A two-dimensional exciton near a dielectric interface

At the distance d = 0.25 begins a medium with 1/3 times the permittivity, so v = 1/r + 0.5/√(r² + 0.25). In excitonic units the relative motion in the continuum plane has H = −½∇² + V, with V = −v. Enclose E, the lowest level with angular momentum m = 1.

Bounds are rounded outwards (lower ones down, upper ones up), and coefficients so as to lower each tangent and raise the parabola. Gaps and percentages come from the printed numbers.

On radial functions, with measure r dr, H = −½(d²/dr² + (1/r)d/dr) + 0.5/r² + V. Near 0, v ≈ 1/r + 1, and far out v ≈ 1.5/r − 0.0625/r³. Since V ≥ −1.5/r, the Coulomb level with no nodes, n = 3/2, gives E ≥ −1.5²/(2·1.5²) = −1/2. V is convex in 1/r, so it lies above its tangent at r = 1.6, −0.0266 − 1.435/r. Hence E ≥ −0.0266 − 1.435²/(2·1.5²) ≥ −0.4843. V is concave in r², so it lies below the parabola −0.825 + 0.03748r² that touches at r = 2.7. Its frequency is ω = √0.07496, so E ≤ −0.825 + 2ω ≤ −0.277.

The positive function ψ = r (r + 0.29)^(0.0783) exp(−0.97r) has
  Hψ/ψ = V − 0.47045 + 1.05/r + 0.480951/(r + 0.29) + 0.036084555/(r + 0.29)².
Interval arithmetic shows that this exceeds −0.476 everywhere, so by Barta's theorem E does too.
Some values, each from the unrounded v:
r | r·v | V | tangent | parabola | Hψ/ψ
0.06 | 1.06 | −17.7 | −23.9 | −0.825 | 1.04
0.2 | 1.19 | −5.93 | −7.20 | −0.824 | −0.0171
0.5 | 1.35 | −2.71 | −2.90 | −0.816 | −0.411
1 | 1.45 | −1.45 | −1.46 | −0.788 | −0.473
2 | 1.49 | −0.743 | −0.744 | −0.675 | −0.471
3 | 1.49 | −0.498 | −0.505 | −0.488 | −0.469
5 | 1.50 | −0.300 | −0.314 | 0.112 | −0.468
10 | 1.50 | −0.150 | −0.170 | 2.92 | −0.468

Temple's E ≥ ⟨H⟩ − variance/(ρ − ⟨H⟩) needs a floor ρ under all but one level of m = 1. The tangent at r = 4.3, with n = 5/2, gives −0.0016 − 1.491²/(2·2.5²) ≥ −0.1795. That is used as ρ. The trial φ = r (1 + (8/15)r)exp(−1.2r) has Hφ = r (26/75 − 0.384r)exp(−1.2r) + (V + 1/r)φ, so ⟨H⟩ ≈ 0.4367 − 0.9037 = −0.4670, the first term being kinetic, with variance 9.84e-4. Subtracting 9.84e-4/0.288 gives E ≥ −0.4705.

Lehmann's and Ritz's bounds from r (1 + (α − 2/3)r)exp(−αr), with a geometric sequence of α chosen afresh in each row. The moments (uncertified) are Ritz's, and the variance is that of the mixture with the highest Temple bound. Gaps are relative to the binding at the best upper bound.
functions | first α | ratio | ⟨r⟩ | ⟨v⟩ | variance | lower | upper | gap/binding | seconds, given the α
1 | 1.2 | – | 2.08 | 0.904 | 9.8e-4 | −0.4705 | −0.4669 | 0.0077 | 0.007
2 | 1 | 1.5 | 2.14 | 0.894 | 1.1e-4 | −0.46805 | −0.46770 | 7.5e-4 | 0.007
3 | 1 | 1.5 | 2.15 | 0.894 | 3.1e-5 | −0.467771 | −0.467717 | 1.2e-4 | 0.01
5 | 0.3 | 2 | 2.14 | 0.895 | 3.2e-6 | −0.4677460 | −0.4677379 | 1.7e-5 | 0.01
8 | 1 | 1.3 | 2.14 | 0.895 | 5.9e-8 | −0.467741370 | −0.467741329 | 8.8e-8 | 0.02

So −0.467741370 ≤ E ≤ −0.467741329. Half of the variance comes from r < 0.67 with one function, and from r < 6.4 with 8. Relative to the binding energy, the earlier lower bounds fall short of the best upper one by 6.9% (Coulomb), 3.5% (tangent) and 1.8% (Barta).

Varying d:
d | tangent | parabola | lower | upper
0.0875 | −0.499 | −0.28 | −0.49313 | −0.49312
0.175 | −0.4923 | −0.279 | −0.48002 | −0.48001
0.25 | −0.4843 | −0.277 | −0.46775 | −0.46774
0.35 | −0.4723 | −0.274 | −0.45181 | −0.45180
0.7 | −0.4278 | −0.261 | −0.40615 | −0.40614